Raising a lower bound a few operators at a time: 6 electrons in 5 orbitals of methyl isocyanate with its N–C3 bond stretched to 1.75 Å

Methyl isocyanate (C₂H₃NO, SMILES CN=C=O, with its heavy atoms numbered from the left), with its N–C3 bond stretched from 1.19 to 1.75 Å. Its heavy atoms lie in the xy plane. Bond lengths in Å: C3–O 1.16. We keep 6 electrons in 5 localized RHF/cc-pVDZ orbitals, and freeze the other 24. Filled in the mean field: 1 = π(C3–O), 2 = πz(C3–O), 3 = σ(N–C3). Empty: 4 = πz*(C3–O), 5 = π*(C3–O).

Let a_p and b_p remove an up and a down electron from orbital p, and E_pq = a_p†a_q + b_p†b_q. Then H = Σ h_pq E_pq + ½ Σ (pq|rs) (E_pq E_rs − δ_qr E_ps) is defined by these rounded integrals, with h_pq = h_qp and (pq|rs) = (qp|rs) = (rs|pq). Any others are set to zero. That can drop small repulsion integrals. With that and the rounding, this H is only a model of the active space. Energies are in millihartree.
h11 = −3119, h22 = −3121, h33 = −2636, h44 = −2520, h55 = −2536, h13 = −21, h15 = 139, h24 = 140, h35 = −1
(11|11) = 651, (11|22) = 595, (11|33) = 341, (11|44) = 471, (11|55) = 509, (22|22) = 652, (22|33) = 341, (22|44) = 502, (22|55) = 476, (33|33) = 617, (33|44) = 481, (33|55) = 482, (44|44) = 544, (44|55) = 506, (55|55) = 563
(12|12) = 28, (13|13) = 12, (14|14) = 12, (15|15) = 131, (23|23) = 12, (24|24) = 128, (25|25) = 13, (34|34) = 58, (35|35) = 56, (45|45) = 23
(11|13) = 6, (11|15) = −113, (11|24) = −97, (11|35) = −4, (22|13) = 6, (22|15) = −97, (22|24) = −114, (22|35) = −2, (33|13) = −2, (33|15) = 92, (33|24) = 93, (33|35) = 5, (44|15) = 19, (44|24) = 27, (44|35) = −7, (55|13) = −5, (55|15) = 31, (55|24) = 19, (55|35) = −20
(12|14) = −8, (12|25) = −8, (12|45) = 16, (13|15) = −6, (13|24) = −3, (13|35) = 25, (14|25) = 12, (14|34) = −3, (14|45) = 5, (15|24) = 105, (15|35) = −8, (23|34) = 26, (23|45) = −2, (24|35) = −2, (25|34) = −2, (25|45) = 5, (34|45) = −6

E₀ is the lowest energy of this finite-basis H for 6 electrons with total spin 0. ⟨H⟩ is linear in the moments γ_pq = ⟨E_pq⟩ and Γ(pq|rs) = ⟨E_pq E_rs⟩ − δ_qr γ_ps, the spin-free one- and two-electron reduced density matrices (RDMs). As H is real, we can take the state to be real, with γ_pq = γ_qp and Γ(pq|rs) = Γ(rs|pq) = Γ(qp|sr). Minimizing ⟨H⟩ over all values of the moments that meet a chosen set of necessary conditions is a semidefinite program, and gives a lower bound (the variational 2-RDM method, or bootstrap).

Our operators are the excitations E_pq, the triplet excitations M_pq = √6 b_p†a_q, the singlet pairs S_pq = b_q a_p + b_p a_q, the triplet pairs T_pq = √6 a_q a_p, the hole pairs S† and T†, and c_p = √2 a_p and c†. The square roots only clear fractions. Averaging a state over all directions of its spin leaves γ and Γ unchanged, so we always do so, for trial states too. Then γ and Γ determine the averages of our operators' products. Normal ordering gives
⟨E_pq†E_rs⟩ = δ_pr γ_qs + Γ(qp|rs)
⟨M_pq†M_rs⟩ = 3δ_pr γ_qs − Γ(qp|rs) − 2Γ(qs|rp)
⟨S_pq†S_rs⟩ = Γ(pr|qs) + Γ(ps|qr)
⟨T_pq†T_rs⟩ = Γ(pr|qs) − Γ(ps|qr)
For holes, add 2δ_pq w_rs + 2δ_rs w_pq − δ_ps w_rq − δ_rq w_ps to each Γ(pq|rs), where w = δ − γ.

The N-representability conditions that we impose are:
- Sum rules, two for the number of electrons and one for the total spin: Σ γ_pp = 6, Σ_r Γ(pq|rr) = 5γ_pq and Σ_r Γ(pr|rq) = −γ_pq.
- Box bounds: 0 ≤ γ_pp ≤ 2, 0 ≤ Γ(pp|qq) ≤ 4, and any other γ is within ±1 and Γ within ±2.
- ⟨A†A⟩ ≥ 0 for each single operator A above.
- The square O†O has ⟨O†O⟩ ≥ 0 for every real combination O of the operators in a chosen basis, so that their moment matrix ⟨A†B⟩ is positive semidefinite. It has a block for each type of operator, and the constant 1 counts as type E. Complete blocks give the P (S, T), Q (S†, T†) and G (E, M) conditions.

This H is small enough to diagonalize, so we do that first. To make a trial state, we take the main kets of the exact lowest state, and optimize and round their amplitudes. This trial state, which we don't normalize, gives an upper bound. In its kets, pq creates the singlet pair a_p†b_q† + a_q†b_p†, and pp creates a_p†b_p†.
ψ = 200|11 22 33⟩ − 21|22 33 55⟩ − 20|11 33 44⟩ − 13|15 24 33⟩ − 10|11 22 44⟩ − 9|11 22 55⟩ + 6|15 22 33⟩ + 5|11 24 33⟩ + 4|15 33 44⟩ + 4|24 33 55⟩ + 3|12 33 45⟩ − 2|11 33 55⟩ − 2|13 22 55⟩ − 2|15 22 44⟩ + 2|22 44 55⟩ + 2|33 44 55⟩ − |11 24 55⟩
Its energy is U ≈ −10888.971, and its correlation energy, counted from its first ket, is 61. The orbitals hold 1.95, 1.96, 1.99, 0.05 and 0.05 electrons. By the gap we mean U minus the lower bound, and by a gain or loss a rise or fall of the lower bound. We also solve with complete blocks beforehand, and use that bound and E₀ to judge our progress and decide when to stop.

We start with the operators that come nearest to annihilating ψ, those whose ⟨A†A⟩ in ψ is under 0.1 times its average over all states with this number and spin:
Block E: all but the constant, E11, E22, E33, E41, E42, E43, E51, E52 and E53
Block M: all but M41, M42, M43, M51, M52 and M53
Block S: all but S11, S12, S13, S22, S23 and S33
Block S†: all but S15†, S24†, S44†, S45† and S55†
Block T: all but T12, T13 and T23
Block T†: all but T14†, T25† and T45†
Block c: c4, c5
Block c†: c1†, c2†, c3†
The bound is then −12173.

At each step we look for single operators or small groups that would rule out the current minimizer, and shortlist them, mainly by cheap estimates that use ψ. We try each candidate by solving again, and keep the one that raises the bound most per operator. Those that we show or work through are picked afterwards: the winner, and a sample that favours large gains and violations. Choices are made before rounding, and ties or very near ties are broken arbitrarily. Gains, losses and computed bounds follow from the rounded gaps, so a very small gain or loss shows as zero. Moments, matrix entries, weights and other diagnostics are each rounded from unrounded values, so they can disagree in the last digits, or show as zero when small. Numbers are computed in floating point unless they are called proved. Proved bounds are rounded outwards, and the windows between them come from the printed numbers, as do percentages. By the minimizer we mean the optimal moments, taken near their analytic centre if they aren't unique.

In tables, O combines the new operators, and perhaps some already in the basis, so that its square has a negative average at the minimizer.

Steps 1 and 2, showing only what we keep:
step | gap | add | O | ⟨O†O⟩ | in ψ | gain
1 | 1284 | E51 | E51 + 0.7 E15 + 0.7 E24 | −5.1 | 1.4 | 584
2 | 700 | S44† | S44† + 0.9 S11† + 0.9 S33† | −12 | 3.6 | 374

The dual solution is a certificate: it writes ⟨H⟩ as the bound plus nonnegative terms, such as weighted squares. A term's slack is its value in ψ, so the slacks add up to the gap and show where the bound, or ψ, falls short. In a tight certificate, an operator's square can therefore have a large weight only if the operator nearly annihilates ψ. A certificate's split into squares isn't unique, so squares that we quote in different places can come from different splits.

Step 3. The gap is 326. We try 31 candidates.
Slack in each block or other part of the certificate, leaving out any that rounds to zero: box bounds 199, E 83, M 18, S† 23, T† 3.
The off-diagonal moments that lower the minimizer's energy most, relative to ψ, are Γ(15|22) = 1.02 (0.09 in ψ; coefficient −194 in ⟨H⟩, counting every term with this moment), Γ(11|15) = 0.54 (0.05 in ψ; coefficient −226 in ⟨H⟩), Γ(35|35) = −2 (−0.09 in ψ; coefficient 56 in ⟨H⟩) and Γ(15|24) = −0.68 (−0.27 in ψ; coefficient 210 in ⟨H⟩).
As a check, we then solve for each operator not yet in block E, with these gains: the constant → 7; E11 → 10; E22 → 12; E33 → 2; E41 → 45; E42 → 32; E43 → 8; E52 → 86; E53 → 77.
And for each not yet in block M: M41 → 47; M42 → 65; M43 → 12; M51 → 58; M52 → 85; M53 → 108.
And for each not yet in block S: S11 → 1; S12 → 48; S13 → 0; S22 → 19; S23 → 14; S33 → 80.
And for each not yet in block S†: S15† → 25; S24† → 23; S45† → 70; S55† → 153.
And for each not yet in block T: T12 → 6; T13 → 0; T23 → 0.
And for each not yet in block T†: T14† → 30; T25† → 23; T45† → 21.
The best of these is also the best of our candidates. We keep S55†, which puts a singlet pair into π*(C3–O). The new certificate has S55† in the square of S11† + 0.96 S33† + 0.26 S55† + 0.22 S22† + …, with weight 56, and its cross terms with S55† supply all of the coefficient 56 of Γ(35|35) in ⟨H⟩.

Step 4. The gap is 172.6. We try 28 candidates, and show 11.
Terms with most slack, taking at most one from each block: the square of E24 + 0.52 E51 + 0.35 E15 + 0.27 E44 + … with weight 201 has 57; 24(2 + Γ(14|25)) has 50.
(a) The minimizer has Γ(24|35) = 2 (0.00 in ψ; coefficient −4 in ⟨H⟩), Γ(25|34) = 2 (0.00 in ψ; coefficient −4 in ⟨H⟩), γ22 = 1.69, γ44 = 0.52, Γ(22|55) = 0.37, Γ(25|52) = −0.17, Γ(33|44) = 0.49 and Γ(34|43) = −0.16. For O = M34 + 0.7 M52,
⟨O†O⟩ = [3γ44 − 2Γ(33|44) − Γ(34|43)] + 0.49[3γ22 − 2Γ(22|55) − Γ(25|52)] − 1.4[2Γ(24|35) + Γ(25|34)] = 0.74 + 2.21 − 8.40 = −5.45, against 2.8 in ψ.
Adding M52 gains 60.5.
(b) The minimizer has Γ(24|35) = 2 (0.00 in ψ; coefficient −4 in ⟨H⟩) and Γ(25|34) = 2 (0.00 in ψ; coefficient −4 in ⟨H⟩). For A = S23† and B = S45†,
⟨A†A⟩ = 2 − γ22 − γ33 + Γ(22|33) + Γ(23|32) = 0.30
⟨A†B⟩ = Γ(24|35) + Γ(25|34) = 4, ⟨B†B⟩ = 2 − γ44 − γ55 + Γ(44|55) + Γ(45|54) = 1.33
So O = A − 0.9B has ⟨O†O⟩ = −5.8, against 1.6 in ψ.
Adding S45† gains 71.6.
(c) The minimizer has γ55 = 0.31, Γ(22|44) = 0.46, Γ(24|42) = −0.17, Γ(33|55) = 0.17 and Γ(35|53) = 0.04. For O = M35 + 0.7 M42,
⟨O†O⟩ = [3γ55 − 2Γ(33|55) − Γ(35|53)] + 0.49[3γ22 − 2Γ(22|44) − Γ(24|42)] − 1.4[Γ(24|35) + 2Γ(25|34)] = 0.55 + 2.12 − 8.40 = −5.73, against 2.8 in ψ.
Adding M42 gains 65.7.
Gains from other candidates: E11 → 1.7; E41 → 41.6; E41 and E43 → 50.0; E52 → 57.3; M41 → 49.1; M53 → 12.3; S12 → 50.5; S15† → 10.7.
We keep S45†, which puts a singlet pair into πz*(C3–O) and π*(C3–O).

If a square averages to −v at the minimizer, forcing it up to zero should raise the bound by about kv²/2, where k is its stiffness. A new operator often gains more than that, since it allows other squares too. One extra solve gives the stiffness of every square: 1/k = gᵀ(∇²Φ)⁻¹g, where g is the gradient of that average with respect to the independent moments, and Φ = −μ Σ log det is the interior-point solver's barrier, summed over the blocks and scalar inequalities, at the central path's point with μ = gap/200. These estimates can be a poor guide, so we leave them out at steps where box bounds account for much of the gap.

Step 5. The gap is 101.0. We try 26 candidates, and show 11.
Terms with most slack: the square of E24 + 0.52 E51 + 0.38 E15 + 0.26 E44 + … with weight 179 has 50; the square of S22† + 0.38 S33† + 0.33 S44† − 0.05 S13† + … with weight 98 has 17.
(a) The minimizer has Γ(15|24) = −0.67 (−0.27 in ψ; coefficient 210 in ⟨H⟩) and Γ(22|24) = 0.48 (0.04 in ψ; coefficient −228 in ⟨H⟩). For A = E24, B = E51 and C = E22,
⟨A†A⟩ = γ44 + Γ(24|42) = 0.32
⟨A†B⟩ = Γ(15|24) = −0.67, ⟨B†B⟩ = γ11 + Γ(15|51) = 1.59
⟨A†C⟩ = γ24 + Γ(22|24) = 0.75, ⟨B†C⟩ = Γ(15|22) = 0.68, ⟨C†C⟩ = γ22 + Γ(22|22) = 3.24
So O = A + 0.5B − 0.3C has ⟨O†O⟩ = −0.31, against 0.57 in ψ.
Adding E22 would give the enlarged matrix the lowest eigenvalue −0.46, whose eigenvector's square has stiffness 76, which suggests a gain of 8.0. It gains 9.9.
(b) The minimizer has Γ(15|22) = 0.68 (0.09 in ψ; coefficient −194 in ⟨H⟩) and Γ(15|24) = −0.67 (−0.27 in ψ; coefficient 210 in ⟨H⟩). For A = E15, B = E22, C = E33 and D = E42,
⟨A†A⟩ = γ55 + Γ(15|51) = 0.15
⟨A†B⟩ = Γ(15|22) = 0.68, ⟨B†B⟩ = γ22 + Γ(22|22) = 3.24
⟨A†C⟩ = Γ(15|33) = 0.08, ⟨B†C⟩ = Γ(22|33) = 3.04, ⟨C†C⟩ = γ33 + Γ(33|33) = 2.90
⟨A†D⟩ = Γ(15|24) = −0.67, ⟨B†D⟩ = Γ(22|24) = 0.48, ⟨C†D⟩ = Γ(24|33) = 0.29, ⟨D†D⟩ = γ22 + Γ(24|42) = 1.50
So O = A − 0.7B + 0.5C + 0.4D has ⟨O†O⟩ = −1.0, against 0.28 in ψ.
Adding E22, E33 and E42 would give eigenvalue −0.90 and stiffness 100, so we expect 41. They gain 88.4, and separately they gain 9.9, 1.7 and 26.2.
Gains from other candidates: the constant → 6.8; E22 and E42 → 56.0; E42 → 26.2; M41 → 0.5; M42 → 1.2; M53 → 0.9; S15† → 14.0; T14† → 21.4; T25† → 17.1.
We keep E22, E33 and E42. To see why E22 and E33 go together, note that E22|11 22 33⟩ = E33|11 22 33⟩. So this ket of ψ is annihilated by E22 − E33. Its square averages to 0.083 in ψ, against 3.9 for E22 alone. The new certificate has E33 in the square of E24 + 0.91 E15 − 0.43 E22 + 0.37 E33 + 0.26 E42 + …, with weight 179, and its cross terms with E33 supply 168 of the coefficient 186 of Γ(24|33) in ⟨H⟩.

Step 6. The gap is 12.57. We try 25 candidates, and show 8.
Slack by part: E 4.1, M 4.0, S 0.4, S† 3.6, T† 0.5.
Terms with most slack: the square of E24 + 0.72 E15 − 0.39 E22 + 0.34 E33 + … with weight 208 has 2.4; the square of S33† + 0.36 S22† + 0.35 S11† + 0.29 S35† + … with weight 115 has 2.0; the square of M11 + 0.81 M15 + 0.46 M22 − 0.44 M13 + … with weight 30 has 2.0.
Off the diagonal, the energy is lowered most by Γ(15|33) = 0.01 (0.07 in ψ; coefficient 184 in ⟨H⟩), Γ(11|24) = 0.12 (0.07 in ψ; coefficient −194 in ⟨H⟩) and γ15 = 0.006 (0.036 in ψ; coefficient 278 in ⟨H⟩).
The minimizer has Γ(22|44) = 0.059 (0.033 in ψ) and Γ(24|24) = −0.24 (−0.19 in ψ; coefficient 128 in ⟨H⟩). For A = M24, B = M44 and C = M42,
⟨A†A⟩ = 3γ44 − 2Γ(22|44) − Γ(24|42) = 0.091
⟨A†B⟩ = −3Γ(24|44) = 0.076, ⟨B†B⟩ = 3γ44 − 3Γ(44|44) = 0.15
⟨A†C⟩ = −3Γ(24|24) = 0.73, ⟨B†C⟩ = 3γ24 − 3Γ(24|44) = 0.21, ⟨C†C⟩ = 3γ22 − 2Γ(22|44) − Γ(24|42) = 5.68
So O = A − 0.3B − 0.1C has ⟨O†O⟩ = −0.018, against 0.0022 in ψ.
Adding M42 would give eigenvalue −0.036 and stiffness 490, so we expect 0.32. It gains 0.48.
Other candidates:
add | lowest eigenvector of the enlarged matrix | eigenvalue −v | eigenvector's square in ψ | k | kv²/2 | gain
1 | 0.5 E24 + 0.4 E15 + 0.3 E44 − 0.6 + … | −0.0073 | 0.0033 | 55000 | 1.5 | 3.10
E11 | 0.5 E11 − 0.5 E24 − 0.4 E15 − 0.4 E44 + … | −0.034 | 0.0065 | 2000 | 1.2 | 3.10
M43 | 0.6 M34 − 0.4 M23 − 0.4 M32 − 0.07 M43 + … | −0.018 | 0.026 | 1100 | 0.18 | 0.34
S11 | 0.5 S44 + 0.5 S55 + 0.4 S15 + 0.05 S11 + … | −0.0055 | 0.029 | 1300 | 0.02 | 0.06
S22, S33 | 0.9 S44 + 0.3 S55 + 0.3 S24 + 0.2 S15 + … | −0.063 | 0.014 | 740 | 1.5 | 1.37
S15† | 0.6 S11† − 0.6 S15† − 0.4 S33† + 0.1 S22† + … | −0.058 | 0.0074 | 1600 | 2.7 | 3.61
T14†, T25† | 0.7 T14† + 0.6 T25† − 0.4 T12† − 0.3 T34† + … | −0.010 | 0.0068 | 1900 | 0.10 | 0.20
We keep S15†, which puts a singlet pair into π(C3–O) and π*(C3–O). Since S15† puts an electron into the nearly full π(C3–O), it nearly annihilates ψ, and its square averages to only 0.045 there. The new certificate has S15† in the square of S11† − 0.47 S15† + 0.34 S35† + 0.09 S55† + …, with weight 97, and its cross terms with S15† supply 200 of the coefficient 278 of γ15 in ⟨H⟩.

Step 7. The gap is 8.96. We try 26 candidates, and show 9.
Off the diagonal, the energy is lowered most by Γ(15|24) = −0.301 (−0.274 in ψ; coefficient 210 in ⟨H⟩), Γ(11|24) = 0.101 (0.073 in ψ; coefficient −194 in ⟨H⟩), Γ(24|24) = −0.23 (−0.19 in ψ; coefficient 128 in ⟨H⟩) and Γ(22|24) = 0.058 (0.036 in ψ; coefficient −228 in ⟨H⟩).
The minimizer has Γ(25|34) = 0.171 (0.00 in ψ; coefficient −4 in ⟨H⟩), Γ(25|52) = −0.060 (−0.044 in ψ; coefficient 13 in ⟨H⟩), γ33 = 1.98, γ55 = 0.062 and Γ(34|43) = −0.04. For O = E25 − 0.1 E43,
⟨O†O⟩ = [γ55 + Γ(25|52)] + 0.01[γ33 + Γ(34|43)] − 0.2Γ(25|34) = 0.0020 + 0.0194 − 0.0342 = −0.0128, against 0.026 in ψ.
Adding E43 would give eigenvalue −0.022 and stiffness 1100, so we expect 0.27. It gains 0.60.
Other candidates:
add | eigenvector | −v | in ψ | k | kv²/2 | gain
1 | 0.4 E15 + 0.4 E24 + 0.4 E44 − 0.6 + … | −0.0035 | 0.0048 | 42000 | 0.26 | 1.14
E11 | 0.5 E24 + 0.5 E44 + 0.4 E15 − 0.4 E11 + … | −0.012 | 0.0076 | 3400 | 0.24 | 1.14
M42 | 0.8 M24 − 0.4 M15 − 0.3 M35 − 0.1 M42 + … | −0.048 | 0.013 | 620 | 0.71 | 0.87
S22, S33 | 0.8 S44 + 0.3 S55 + 0.3 S15 + 0.2 S24 + … | −0.052 | 0.012 | 1100 | 1.5 | 1.30
S24† | 0.6 S33† + 0.5 S24† − 0.4 S11† − 0.3 S22† + … | −0.029 | 0.0064 | 960 | 0.40 | 0.68
T14† | 0.8 T12† − 0.5 T34† − 0.2 T14† + 0.04 T23† | −0.0065 | 0.016 | 3800 | 0.08 | 0.08
T25† | 0.9 T12† − 0.5 T34† + 0.2 T25† + 0.04 T23† | −0.0052 | 0.018 | 3800 | 0.05 | 0.06
T45† | 0.9 T12† − 0.3 T23† + 0.2 T34† − 0.09 T45† | −0.045 | 0.010 | 970 | 1.0 | 1.05
We keep the constant.

Step 8. The gap is 7.82. We try 22 candidates, and show 8.
Slack by part: E 3.3, M 2.4, S† 2.0, T† 0.1.
The minimizer has Γ(22|24) = 0.049 (0.036 in ψ; coefficient −228 in ⟨H⟩) and Γ(22|44) = 0.049 (0.033 in ψ). For A = M24, B = M22 and C = M42,
⟨A†A⟩ = 3γ44 − 2Γ(22|44) − Γ(24|42) = 0.075
⟨A†B⟩ = 3γ24 − 3Γ(22|24) = −0.063, ⟨B†B⟩ = 3γ22 − 3Γ(22|22) = 0.08
⟨A†C⟩ = −3Γ(24|24) = 0.67, ⟨B†C⟩ = −3Γ(22|24) = −0.15, ⟨C†C⟩ = 3γ22 − 2Γ(22|44) − Γ(24|42) = 5.73
So O = A + 0.5B − 0.1C has ⟨O†O⟩ = −0.030, against 0.0055 in ψ.
Adding M42 would give eigenvalue −0.042 and stiffness 1300, so we expect 1.1. It gains 1.10.
Other candidates:
add | eigenvector | −v | in ψ | k | kv²/2 | gain
M41 | 0.6 M25 + 0.5 M34 − 0.5 M32 − 0.05 M41 + … | −0.0061 | 0.023 | 2200 | 0.04 | 0.09
M52 | 0.5 M14 − 0.5 M45 − 0.5 M32 − 0.05 M52 + … | −0.0058 | 0.025 | 2100 | 0.04 | 0.09
M53 | 0.5 M24 − 0.5 M35 + 0.3 M33 + 0.05 M53 + … | −0.0093 | 0.021 | 1900 | 0.08 | 0.15
S11 | 0.8 S55 + 0.4 S44 + 0.3 S24 + 0.09 S11 + … | −0.021 | 0.021 | 1200 | 0.26 | 0.26
S22, S33 | 0.8 S44 + 0.5 S55 + 0.3 S24 + 0.2 S15 + … | −0.050 | 0.014 | 1300 | 1.6 | 1.13
S24† | 0.6 S33† + 0.5 S24† − 0.5 S22† − 0.3 S11† + … | −0.036 | 0.0051 | 1800 | 1.2 | 1.72
T45† | 0.9 T12† − 0.4 T23† + 0.1 T34† − 0.09 T45† | −0.037 | 0.010 | 780 | 0.53 | 0.72
We keep S24†, which puts a singlet pair into πz(C3–O) and πz*(C3–O). Since S24† puts an electron into the nearly full πz(C3–O), it nearly annihilates ψ, and its square averages to only 0.044 there. The new certificate has S24† in the square of S22† − 0.57 S33† − 0.32 S24† + 0.31 S11† + …, with weight 75, and its cross terms with S24† supply −96 of the coefficient −228 of Γ(22|24) in ⟨H⟩.

Step 9. The gap is 6.10. We try 22 candidates, and show 8.
Terms with most slack: the square of E15 + 0.9 E24 + 0.75 E33 − 1.59 + … with weight 196 has 1.4; the square of S33† + 0.46 S11† + 0.34 S35† + 0.27 S22† + … with weight 128 has 1.3.
(a) The minimizer has Γ(11|22) = 3.821 (3.844 in ψ) and Γ(14|25) = 0.16 (0.09 in ψ; coefficient 24 in ⟨H⟩). For A = T12† and B = T45†,
⟨A†A⟩ = 6 − 3γ11 − 3γ22 + Γ(11|22) − Γ(12|21) = 0.003
⟨A†B⟩ = Γ(14|25) − Γ(15|24) = 0.46, ⟨B†B⟩ = 6 − 3γ44 − 3γ55 + Γ(44|55) − Γ(45|54) = 5.72
So O = A − 0.1B has ⟨O†O⟩ = −0.032, against 0.013 in ψ.
Adding T45† would give eigenvalue −0.046 and stiffness 840, so we expect 0.89. It gains 1.11.
(b) The minimizer has Γ(14|25) = 0.162 (0.09 in ψ; coefficient 24 in ⟨H⟩), Γ(25|52) = −0.056 (−0.044 in ψ; coefficient 13 in ⟨H⟩), γ11 = 1.95, γ55 = 0.057 and Γ(14|41) = −0.05. For O = E25 − 0.1 E41,
⟨O†O⟩ = [γ55 + Γ(25|52)] + 0.01[γ11 + Γ(14|41)] − 0.2Γ(14|25) = 0.0010 + 0.0190 − 0.0324 = −0.0124, against 0.0070 in ψ.
Adding E41 would give eigenvalue −0.013 and stiffness 4600, so we expect 0.39. It gains 0.59.
Gains from other candidates: E41 and E43 → 0.88; E43 and E52 → 0.97; M42 → 0.65; S11 → 0.11; S22 and S33 → 1.09; S33 → 0.17.
We keep T45†, which puts a triplet pair into πz*(C3–O) and π*(C3–O). Note that T12†|15 24 33⟩ = −T45†|11 22 33⟩. These kets have amplitudes −13 and 200 in ψ, so they cancel in T12† − 0.065 T45†. Its square averages to 0.0056 in ψ, against 0.029 for T12† alone. The new certificate has T45† in the square of T12† + 0.33 T34† − 0.17 T23† − 0.07 T45†, with weight 46, and its cross terms with T45† supply −1.0 of the coefficient −4 of Γ(25|34) in ⟨H⟩.

Step 10. The gap is 4.99. We try 22 candidates, and show 9.
(a) The minimizer has Γ(15|15) = −0.230 (−0.200 in ψ; coefficient 131 in ⟨H⟩), Γ(35|35) = −0.108 (−0.086 in ψ; coefficient 56 in ⟨H⟩), Γ(11|11) = 1.93, Γ(13|13) = 0.01, Γ(33|33) = 1.98 and Γ(55|55) = 0.0287. For O = S55 + 0.1 S11 + 0.05 S33,
⟨O†O⟩ = 2Γ(55|55) + 0.02Γ(11|11) + 0.005Γ(33|33) + 0.4Γ(15|15) + 0.2Γ(35|35) + 0.02Γ(13|13) = 0.0574 + 0.0386 + 0.0099 − 0.0920 − 0.0216 + 0.0002 = −0.0075, against 0.0061 in ψ.
Adding S11 and S33 would give eigenvalue −0.031 and stiffness 1000, so we expect 0.48. They gain 0.44, and separately they gain 0.03 and 0.02.
(b) The minimizer has Γ(24|24) = −0.222 (−0.190 in ψ; coefficient 128 in ⟨H⟩), Γ(34|34) = −0.131 (−0.098 in ψ; coefficient 58 in ⟨H⟩), Γ(12|12) = 0.01, Γ(14|14) = −0.03, Γ(22|22) = 1.94, Γ(23|23) = 0.02 and Γ(44|44) = 0.0278. For O = S44 + 0.1 S22 + 0.06 S33 + 0.01 S11,
⟨O†O⟩ = 2Γ(44|44) + 0.02Γ(22|22) + 0.0072Γ(33|33) + 0.0002Γ(11|11) + 0.4Γ(24|24) + 0.24Γ(34|34) + 0.04Γ(14|14) + 0.024Γ(23|23) + 0.004Γ(12|12) + 0.0024Γ(13|13) = 0.1090 (diagonal) − 0.1209 (cross terms) = −0.0119, against 0.0062 in ψ.
Adding S11, S22 and S33 would give eigenvalue −0.051 and stiffness 870, so we expect 1.1. They gain 0.95, and separately they gain 0.03, 0.04 and 0.02.
Gains from other candidates: E43 → 0.07; E52 → 0.07; E53 → 0.16; M42 → 0.11; S11 → 0.03; S22 and S33 → 0.55; T25† → 0.13.
We keep S11, S22 and S33. The new certificate has S33 in the square of S44 + 0.91 S55 + 0.26 S15 + 0.11 S33 + …, with weight 16.

Step 11. The gap is 4.04. We try 20 candidates, and show 7.
Off the diagonal, the energy is lowered most by Γ(24|24) = −0.213 (−0.190 in ψ; coefficient 128 in ⟨H⟩), Γ(15|15) = −0.219 (−0.200 in ψ; coefficient 131 in ⟨H⟩), Γ(34|34) = −0.131 (−0.098 in ψ; coefficient 58 in ⟨H⟩) and Γ(15|22) = 0.098 (0.091 in ψ; coefficient −194 in ⟨H⟩).
add | eigenvector | −v | in ψ | k | kv²/2 | gain
E53 | 0.7 E15 − 0.6 E24 − 0.5 E35 − 0.06 E53 + … | −0.0053 | 0.0046 | 8600 | 0.12 | 0.22
M42, M51, M53 | 0.6 M15 + 0.6 M24 − 0.5 M35 + 0.1 M22 + … | −0.027 | 0.013 | 1000 | 0.36 | 0.51
M42, M53 | 0.8 M24 − 0.4 M35 + 0.2 M22 − 0.1 M55 + … | −0.010 | 0.0094 | 760 | 0.04 | 0.09
M51 | 0.7 M15 − 0.4 M31 + 0.4 M11 − 0.07 M51 + … | −0.0052 | 0.014 | 2300 | 0.03 | 0.05
M51, M53 | 0.8 M15 − 0.4 M35 − 0.2 M31 − 0.2 M55 + … | −0.011 | 0.010 | 1700 | 0.10 | 0.15
S13 | 0.8 S55 − 0.5 S44 + 0.2 S15 − 0.07 S13 + … | −0.010 | 0.0088 | 1000 | 0.05 | 0.06
T14†, T25† | 0.6 T14† + 0.6 T25† + 0.3 T34† − 0.2 T23† + … | −0.012 | 0.0030 | 2800 | 0.20 | 0.34
We keep E53, which moves an electron from σ(N–C3) to π*(C3–O).

Step 12. The gap is 3.82. We try 15 candidates, and show 7.
(a) The minimizer has γ55 = 0.056 (0.051 in ψ) and γ44 = 0.054 (0.049 in ψ). For A = T14† and B = T25†,
⟨A†A⟩ = 6 − 3γ11 − 3γ44 + Γ(11|44) − Γ(14|41) = 0.107
⟨A†B⟩ = Γ(12|45) − Γ(15|42) = −0.1115, ⟨B†B⟩ = 6 − 3γ22 − 3γ55 + Γ(22|55) − Γ(25|52) = 0.103
So O = A + B has ⟨O†O⟩ = −0.013, against 0.0066 in ψ.
Adding T14† and T25† would give eigenvalue −0.010 and stiffness 3100, so we expect 0.16. They gain 0.32, and separately they gain 0.02 and 0.06.
(b) The minimizer has Γ(25|34) = 0.09 (0.00 in ψ; coefficient −4 in ⟨H⟩) and Γ(25|52) = −0.051 (−0.044 in ψ; coefficient 13 in ⟨H⟩). For A = E25, B = E14, C = E34 and D = E43,
⟨A†A⟩ = γ55 + Γ(25|52) = 0.0047
⟨A†B⟩ = Γ(14|52) = −0.0035, ⟨B†B⟩ = γ44 + Γ(14|41) = 0.006
⟨A†C⟩ = Γ(25|43) = −0.0032, ⟨B†C⟩ = Γ(14|43) = 0.0058, ⟨C†C⟩ = γ44 + Γ(34|43) = 0.012
⟨A†D⟩ = Γ(25|34) = 0.092, ⟨B†D⟩ = Γ(14|34) = −0.008, ⟨C†D⟩ = Γ(34|34) = −0.123, ⟨D†D⟩ = γ33 + Γ(34|43) = 1.94
So O = A + 0.8B − 0.8C − 0.1D has ⟨O†O⟩ = −0.0091, against 0.017 in ψ.
Adding E43 would give eigenvalue −0.0052 and stiffness 6600, so we expect 0.09. It gains 0.11.
Gains from other candidates: M42, M51 and M53 → 0.36; M42 and M53 → 0.11; M43 → 0.01; S13 → 0.01; T14† → 0.02.
We keep T14† and T25†.

Step 13. The gap is 3.50. We try 12 candidates, and show 7.
Slack by part: E 1.85, M 0.15, S 0.11, S† 0.98, T† 0.41.
Terms with most slack: the square of E15 + 0.98 E24 + 0.69 E33 − 1.52 + … with weight 183 has 1.1; the square of S33† + 0.47 S11† + 0.36 S22† + 0.29 S35† + … with weight 124 has 0.39.
(a) The minimizer has Γ(25|34) = 0.08 (0.00 in ψ; coefficient −4 in ⟨H⟩) and Γ(25|52) = −0.052 (−0.044 in ψ; coefficient 13 in ⟨H⟩). For A = E25, B = E34 and C = E43,
⟨A†A⟩ = γ55 + Γ(25|52) = 0.0036
⟨A†B⟩ = Γ(25|43) = −0.0018, ⟨B†B⟩ = γ44 + Γ(34|43) = 0.0109
⟨A†C⟩ = Γ(25|34) = 0.0766, ⟨B†C⟩ = Γ(34|34) = −0.114, ⟨C†C⟩ = γ33 + Γ(34|43) = 1.94
So O = A − 0.5B − 0.07C has ⟨O†O⟩ = −0.0011, against 0.011 in ψ.
Adding E43 would give eigenvalue −0.0041 and stiffness 9700, so we expect 0.08. It gains 0.12.
(b) The minimizer has Γ(14|25) = 0.061 (0.094 in ψ; coefficient 24 in ⟨H⟩) and Γ(24|24) = −0.222 (−0.190 in ψ; coefficient 128 in ⟨H⟩). For A = M15, B = M24, C = M42 and D = M51,
⟨A†A⟩ = 3γ55 − 2Γ(11|55) − Γ(15|51) = 0.0906
⟨A†B⟩ = −2Γ(12|45) − Γ(15|42) = 0.0233, ⟨B†B⟩ = 3γ44 − 2Γ(22|44) − Γ(24|42) = 0.0847
⟨A†C⟩ = −2Γ(14|25) − Γ(15|24) = 0.138, ⟨B†C⟩ = −3Γ(24|24) = 0.667, ⟨C†C⟩ = 3γ22 − 2Γ(22|44) − Γ(24|42) = 5.78
⟨A†D⟩ = −3Γ(15|15) = 0.691, ⟨B†D⟩ = −2Γ(14|25) − Γ(15|24) = 0.138, ⟨C†D⟩ = −2Γ(12|45) − Γ(15|42) = 0.02, ⟨D†D⟩ = 3γ11 − 2Γ(11|55) − Γ(15|51) = 5.78
So O = A + B − 0.14C − 0.14D has ⟨O†O⟩ = −0.0083, against 0.020 in ψ.
Adding M42 and M51 would give eigenvalue −0.017 and stiffness 2700, so we expect 0.39. They gain 0.45, and separately they gain 0.06 and 0.06.
Gains from other candidates: E41 → 0.03; M42 → 0.06; M42, M51 and M53 → 0.60; M42 and M53 → 0.13; M43 → 0.01.
We keep M42 and M51. Note that M24|11 33 44⟩ = −M42|11 22 33⟩. These kets have amplitudes −20 and 200 in ψ, so they cancel in M24 − 0.1 M42. Its square averages to 0.0075 in ψ, against 0.063 for M24 alone.

With 19 operators added, the bound is −10892.02 and the gap is 3.05. We stop here, because little is left to gain in this way.

To judge what completing one block would gain, we can add up kv²/2 over the negative eigenvectors that it would have at the last minimizer:
block | lowest eigenvalue | Σ kv²/2 | gain
E | −0.0059 | 0.08 | 0.20
M | −0.011 | 0.06 | 0.15
S | −0.00082 | <0.01 | 0.01
T | 0.017 | 0 | 0.00
Completing every block, which gives all of P, Q and G, would leave a gap of 2.746. Adding the T1 and T2 conditions as well, ⟨O†O + OO†⟩ ≥ 0 for every cubic O, would leave 0.456.

Call an orbital full if it holds over 1.5 electrons in ψ, empty if under 0.5, and otherwise half-full. This is what the bound loses when a whole class of operators is taken out of the basis, leaving aside the constant and any linear operators:
block | takes electrons from | puts them into | operators | loss
E | full | full | 8 | 6.01
E | empty | full | 6 | 123.9
E | full | empty | 3 | 123.5
E | empty | empty | 4 | 4.06
M | full | full | 9 | 0.54
M | empty | full | 6 | 0.59
M | full | empty | 2 | 0.45
M | empty | empty | 4 | 0.00
S | full, full | – | 3 | 0.98
S | empty, full | – | 6 | 0.23
S | empty, empty | – | 3 | 0.98
S† | – | full, full | 6 | 24.59
S† | – | empty, full | 6 | 2.57
S† | – | empty, empty | 3 | 23.47
T | empty, full | – | 6 | 0.00
T | empty, empty | – | 1 | 0.00
T† | – | full, full | 3 | 1.08
T† | – | empty, full | 6 | 0.96
T† | – | empty, empty | 1 | 1.05

The sum-of-squares certificate for the conditions that we chose, rounded to rational numbers and verified in exact arithmetic, proves E₀ ≥ −10892.02. These are some of its main squares:
weight | operator | slack
221 | S33† + 0.12 S35† − 0.08 S13† + 0.06 S44† + … | 0.21
219 | E15 + 0.64 E24 + 0.53 E33 − 1.11 + … | 0.91
131 | M44 + M55 + 0.96 M11 + 0.95 M22 + … | 0.15
125 | E24 + 0.41 E33 + 0.26 E55 − 1.12 + … | 0.28
65 | S22† − 0.36 S24† + 0.17 S11† − 0.12 S15† + … | 0.10
30 | T14† + 0.99 T25† + 0.26 T34† + … | 0.15
Note that S33†|11 22 44⟩ = S44†|11 22 33⟩. These kets have amplitudes −10 and 200 in ψ, so they cancel in S33† + 0.05 S44†. Its square averages to 0.0085 in ψ, against 0.019 for S33† alone.

With the trial state, we have proved −10892.02 ≤ E₀ ≤ −10888.97, a window of 3.05, or 5.0% of ψ's correlation energy. Our earlier diagonalization gave E₀ ≈ −10889.34, so the lower bound is off by 2.68 and the upper by 0.37.